Bottom of the lowest band, from local energies, in a body-centred tetragonal lattice with space group I4₁/amd

A particle in the infinite continuum has H = −∇² + V, where

V = −1.5 C₁
C₁ = cos x cos z − sin y sin z

The coordinates are the phases bᵢ·r of the conventional cell's reciprocal basis, so ∇² = ∂x² + ∂y² + 0.25∂z², with energies in units of ħ²b₁²/2m. Reciprocal vectors G = (h, j, l) have integer entries with h + j + l even, and |G|² = h² + j² + 0.25l². Bound the least energy E₀, which is measured from V's mean.

Bounds are rounded outwards (lower ones down, upper ones up). Percentages come from the printed numbers.

Term by term V ≥ −(1.5×2) = −3, and subdividing the cell proves V ≥ v = −2.13. To improve on E₀ ≥ −2.13, write H = (∇ + ∇S)†·(∇ + ∇S) + ε, with S real and periodic. Here ε = V + ∇²S − |∇S|² is the local energy of exp(−S). The first term is nonnegative and annihilates exp(−S), so min ε ≤ E₀ ≤ max ε (Barta).

Build S from C₁. Each symmetrized wave C below has −∇²C = tC, so its coefficient in ∇Cᵢ·∇Cⱼ is that in CᵢCⱼ times (tᵢ + tⱼ − t)/2.

wave | t | size at most
C₁ | 1.25 | 2
C₂ = cos x sin y sin 2z | 3 | 1
C₃ = cos 2x − cos 2y | 4 | 2
C₄ = cos 2x cos 2z + cos 2y cos 2z | 5 | 2

C₁² = 1/2 − C₂ + (1/4) C₃ + (1/4) C₄, so |∇C₁|² = 5/8 + (1/4) C₂ − (3/16) C₃ − (5/16) C₄

For S = s₁C₁, ε has mean −0.625 s₁², and its terms include C₁ times −1.5 − 1.25 s₁.

The coefficient −1.2 would make ∇²S cancel V. Tuned for a term-by-term estimate, S = −0.67 C₁ gives
ε = −0.2805625 − 0.6625 C₁ − 0.112225 C₂ + 0.08416875 C₃ + 0.14028125 C₄.
The waves add up to at most 1.8862 in size, so E₀ ≥ −2.167, which is no better than v.

Tuned for the true minimum, S = −0.73 C₁ gives
ε = −0.3330625 − 0.5875 C₁ − 0.133225 C₂ + 0.09991875 C₃ + 0.16653125 C₄.
Subdivision proves −0.910 ≤ ε ≤ 0.84 everywhere.

Since min ε is concave in S, it can be maximized numerically, and then proved by subdivision. The listed waves join S in order of their terms' sizes in the last ε above. The shortfall is measured from the upper end of −0.67293 ≤ E₀ ≤ −0.67292, which Ritz's method and a Schur complement give in 798 fully symmetric functions (the ground state is positive, so it has that symmetry).

waves in S | rounded coefficient of C₁ | E₀ ≥ | relative shortfall | time
C₁ | −0.73 | −0.910 | 35% | 57 ms
+ C₃, C₄ | −0.89 | −0.737 | 9.5% | 1.7 s
+ C₂ | −0.90 | −0.736 | 9.4% (little gain) | 1.3 s
+ 4 more from the previous row's ε | −0.97 | −0.692 | 2.8% | 0.6 s
+ 8 more from the previous row's ε | −1.00 | −0.6794 | 0.96% | 0.9 s

The dual of the first row minimizes the energy over densities subject only to the uncertainty relation ⟨−∇²⟩ ≥ (25/64) ⟨C₁⟩²/⟨5/8 + (1/4) C₂ − (3/16) C₃ − (5/16) C₄⟩. These means are uncertified:

mean of | relaxed density | ground state
C₁ | 0.87 | 0.73
−∇² | 0.40 | 0.42

Second-order perturbation theory gives −1.5²×(1/2)/1.25 ≈ −0.9000, which is provably too low, by about 34% of |E₀|.